The ground-state spin of Fe₁₇ as a 17-site fragment of the kagome lattice

All 17 sites are Fe³⁺ (s = 5/2). H = Σ J Sᵢ·Sⱼ over 22 bonds (model values, cm⁻¹):
J = 30 on 2–5, 2–6, 4–9, 5–6, 7–8, 9–11, 12–13, 12–17, 13–17, 14–15
J = 10 on 1–3, 1–4, 3–4, 4–5, 5–9, 6–7, 9–12, 10–11, 10–16, 11–12, 11–16, 13–14
Without diagonalizing, which total spin from 1/2 to 85/2 has the least energy E(S)? M is the total Sᶻ.

Bounds are rounded outwards (lower ones down, upper ones up). Differences and the percentage come from the printed bounds.

Lieb–Mattis fails on the loop 1–3–4–1, with its 3 antiferromagnetic bonds. A best collinear state turns 2, 3, 7, 9, 10, 12, 14 down and frustrates 1–4, 4–5, 5–6, 9–12, 11–16, 13–17, for an energy −2625 + 2×625 = −1375 and |M| = 15/2. Others tie with it at |M| = 5/2 and 25/2. A matrix-product state certifies E(1/2) ≤ −2057. Any sector with a lower bound above that is out.

Split H − 35M into solvable pieces, whose minima add up to a lower bound. S(A) sums the spins on the sites A, and a ⊗ b → c gives the sizes of two spins and of their sum. M′ is a piece's own M:
  20 S₇·S₈ − 35M′ is least at 5/2 ⊗ 5/2 → 1: 20×(−7.75) − 35×1 = −190; likewise S₁₄·S₁₅
  10 S₇·S(6,8) is least at 5/2 ⊗ 5 → 5/2: 10×(−15) = −150; likewise S₁₄·S(13,15)
  20 S₉·S(4,11) is least at 5/2 ⊗ 5 → 5/2: 20×(−15) = −300
  5 S(1,3,4)² − 35M′ is least at spin 5/2: 5×8.75 − 35×(5/2) = −43.75; likewise S(10,11,16)²
  15 S(2,5,6)² − 35M′ is least at spin 1/2: 15×0.75 − 35×(1/2) = −6.25; likewise S(12,13,17)²
  5 S(4,5,9)² is least at spin 1/2: 5×0.75 = 3.75; likewise S(9,11,12)²
Bonds in several pieces get their full J: 20 + 10 = 30 on 4–9, 7–8 (and bonds equivalent by symmetry). The pieces' fields total 35 on 1…8, 10…17; 0 on 9. The field missing on single spins costs at most 35×(5/2) = 87.5. Subtract the squares' s(s+1) terms, 1312.5. The sum is −2×190 − 2×150 − 300 − 2×43.75 − 2×6.25 + 2×3.75 − 87.5 − 1312.5 = −2472.5, so at M = S, E(S) ≥ −2472.5 + 35S. That reaches −2057 at S ≈ 11.87, and excludes S ≥ 25/2.

A moment bound minimizes ⟨H⟩ requiring only ⟨O†O⟩ ≥ 0 for spin polynomials O of a given degree, and that S² acts as S(S+1) in the moments used. Optimality adds two facts about a sector's lowest state: ⟨[H, Sᵢ·Sⱼ×Sₖ]⟩ = 0, and ⟨[O, [H, O]]⟩ ≥ 0 for O = Σ c Sᵢ·Sⱼ. Certified bounds on E(S) (costs are for S = 1/2), with a dash where one wasn't run:
S | multiplets | degree 1 (57 moments, <0.1 s) ≥ | degree 2 (3091, 16 s) ≥ | + optimality (3091, 17 s) ≥ | trial ≤
1/2 | 1.8×10¹⁰ | −2297.7 | −2082.2 | −2079.6 | −2057.0
3/2 | 3.5×10¹⁰ | −2302.7 | −2083.4 | −2080.5 | −2056.8
5/2 | 5.1×10¹⁰ | −2304.2 | −2080.6 | −2077.6 | −2056.7
7/2 | 6.3×10¹⁰ | −2302.7 | −2073.9 | −2070.8 | −2049.9
9/2 | 7.3×10¹⁰ | −2298.1 | −2063.4 | −2060.3 | −2043.5
11/2 | 7.8×10¹⁰ | −2290.5 | −2049.6 | – | –
13/2 | 8.1×10¹⁰ | −2279.9 | −2032.4 | – | –
15/2 | 8.0×10¹⁰ | −2266.3 | −2012.0 | – | –
17/2 | 7.6×10¹⁰ | −2249.7 | −1988.4 | – | –
19/2 | 7.1×10¹⁰ | −2230.1 | −1961.6 | – | –
21/2 | 6.3×10¹⁰ | −2207.5 | −1931.4 | – | –
23/2 | 5.5×10¹⁰ | −2181.9 | −1896.5 | – | –
The spins not listed are already excluded.

Degree 1 removes none; degree 2 removes S = 11/2 to 23/2; optimality removes none. E(1/2) is enclosed to 22.6 cm⁻¹ (1.1% of 2057). The bounds don't decide among S = 1/2 to 9/2. The trial energy for S = 3/2 is 0.2 cm⁻¹ above that for 1/2, and E(3/2) is enclosed to 23.7.

Uncertified, symmetrized ⟨Sᵢ·Sⱼ⟩ at S = 1/2 in the last relaxation (trial state in brackets), for one bond of each symmetry class: −6.76 (−5.75) on 1–3, −2.39 (−2.89) on 1–4, −4.60 (−5.64) on 2–5, −4.19 (−3.31) on 2–6, −1.86 (−1.97) on 4–5, −7.23 (−7.29) on 4–9, −3.97 (−3.59) on 5–6, −0.05 (0.59) on 5–9, −5.31 (−5.56) on 6–7, −8.41 (−8.30) on 7–8.